Contact forces on a line: energy bounds for AAAABB with masses 3 : 1

Particles on a continuous line, at zero total momentum, have H = Σpᵢ²/2mᵢ − Σgᵢⱼ δ(xᵢ − xⱼ), with ħ = 1, masses m_A = 3 and m_B = 1, and couplings g_AA = 3, g_AB = 2 and g_BB = 0. Like particles are bosons. Bound the bottom E of the spectrum of AAAABB, and test its stability.

Bounds given as decimals are rounded outwards (lower ones down, upper ones up), and decimal values of ε down. Percentages come from the printed numbers.

Pairs. If the kinetic energy is shared out as Σaᵢⱼpᵢⱼ², with pᵢⱼ conjugate to xᵢ − xⱼ, each attractive pair contributes at least −g²/4a. With μ the reduced mass, the naive a = 1/(10μ) drops the pairs' overall motion, and Hall and Post's a = (mᵢ + mⱼ)/(2μΣm) does not. Their optimized version also mixes spectators' momenta into each pᵢⱼ (particles are numbered alphabetically). Percentages are gaps to the best upper bound, relative to its size.
The attractive pairs AA and AB get a = (1/15, 2/15) and E ≥ 6 × (−135/4) + 8 × (−15/2) = −525/2 (146%), or a = (1/7, 4/21) and E ≥ 6 × (−63/4) + 8 × (−21/4) = −273/2 (28%). With p₁₂ = (p₁ − p₂)/2 and p₁₅ = (p₁ − p₅)/2 + (1/3)(p₂ + p₃ + p₄ + p₆), the shares can be a = (0.1570, 0.1735), rounded down, and E ≥ −132.1 (24%).

Orderings. Cut space into the orderings of the particles, and split each contact's g into shares y and y′ for the two orderings that meet there. In one ordering, give the particles numbers u that step up by y from left to right. Completing the squares |∂ᵢΨ + 2mᵢuᵢΨ|², with Σmu shifted to 0, absorbs those shares and leaves the energy ε = −2[Σmu² − (Σmu)²/Σm], so E ≥ min ε. One choice is y = g/2. Another is Barta's, 2mᵢuᵢ = −∂ᵢ ln ψ for ψ = exp(−Σκᵢⱼ|xᵢ − xⱼ|) with κ = μg, and then ε is ψ's local energy. Mirror images are counted together.
Here κ = 9/2 (AA), 3/2 (AB) and 0 (BB).
ordering | ε for y = g/2 | 2mu from ψ | its ε
AAAABB | −726/7 | −33/2, −15/2, 3/2, 21/2, 6, 6 | −219/2
AAABAB | −439/4 | −33/2, −15/2, 3/2, 3, 27/2, 6 | −108
AAABBA | −2553/28 | −33/2, −15/2, 3/2, 3, 3, 33/2 | −219/2
AABAAB | −439/4 | −33/2, −15/2, 0, 9/2, 27/2, 6 | −213/2
AABABA | −439/4 | −33/2, −15/2, 0, 9/2, 3, 33/2 | −108
AABBAA | −87 | −33/2, −15/2, 0, 0, 15/2, 33/2 | −219/2
ABAAAB | −439/4 | −33/2, −3, −9/2, 9/2, 27/2, 6 | −105
ABAABA | −439/4 | −33/2, −3, −9/2, 9/2, 3, 33/2 | −213/2
BAAAAB | −439/4 | −6, −27/2, −9/2, 9/2, 27/2, 6 | −207/2
Halving is limited by AAABAB, where u = (0, 3/2, 3, 4, 5, 6) and E ≥ −2[643/4 − (77/2)²/14] = −439/4 (2.8%). Barta's choice is limited by AAAABB, and gives E ≥ −219/2 (2.5%).

Best shares. Maximizing min ε, with y + y′ ≥ g at each contact, is a convex problem, whose solution is rounded here. The last column compares its multipliers with the orderings' probabilities in the best one-term trial state shown below, each rounded so that they add up to 1.
ordering | y | ε | probability
AAAABB | 1.5, 1.5, 1.5, 1.136, 0 | −106.9 | 0.232 / 0.221
AAABAB | 1.5, 1.5, 1.119, 0.864, 0.767 | −106.8 | 0.138 / 0.136
AAABBA | 1.5, 1.5, 1.202, 0, 1.233 | −106.9 | 0.051 / 0.049
AABAAB | 1.5, 1.114, 0.881, 1.5, 0.795 | −106.9 | 0.127 / 0.127
AABABA | 1.5, 1.185, 0.798, 0.778, 1.205 | −106.9 | 0.047 / 0.046
AABBAA | 1.5, 1.222, 0, 1.222, 1.5 | −106.9 | 0.020 / 0.019
ABAAAB | 1.115, 0.886, 1.5, 1.5, 0.823 | −106.8 | 0.154 / 0.157
ABAABA | 1.177, 0.815, 1.5, 0.815, 1.177 | −106.8 | 0.029 / 0.029
BAAAAB | 0.885, 1.5, 1.5, 1.5, 0.885 | −106.9 | 0.202 / 0.216
So E ≥ −106.9, and with six decimals in y, E ≥ −106.804 (0.015%, 0.1 s).

Upper bounds. The state exp(−Σ c × gap between neighbours) is continuous if each rate c depends only on the two groups that the gap separates, and an ordering then has weight Π1/c, as does its mirror image.
Barta's ψ has c = 33/2 (A|AAABB), 6 (B|AAAAB), 24 (AA|AABB), 39/2 (AB|AAAB), 12 (BB|AAAA), 45/2 (AAA|ABB) and 24 (AAB|AAB), and the weighted mean of its ε gives E ≤ −106.7. A sum of six such terms gives −106.788 (1.0 s).

Result. The same method bounds the fragments, whose energies are the break-up thresholds. For the whole cluster, −106.804 ≤ E ≤ −106.788. The thresholds obey E(AAAAB) ≥ −87.000, E(AAAA) + E(BB) ≥ −67.500, E(AAABB) ≥ −49.715 and E(AAAB) + E(AB) ≥ −39.750, and the rest are no lower than the last, so AAAABB is stable by at least 19.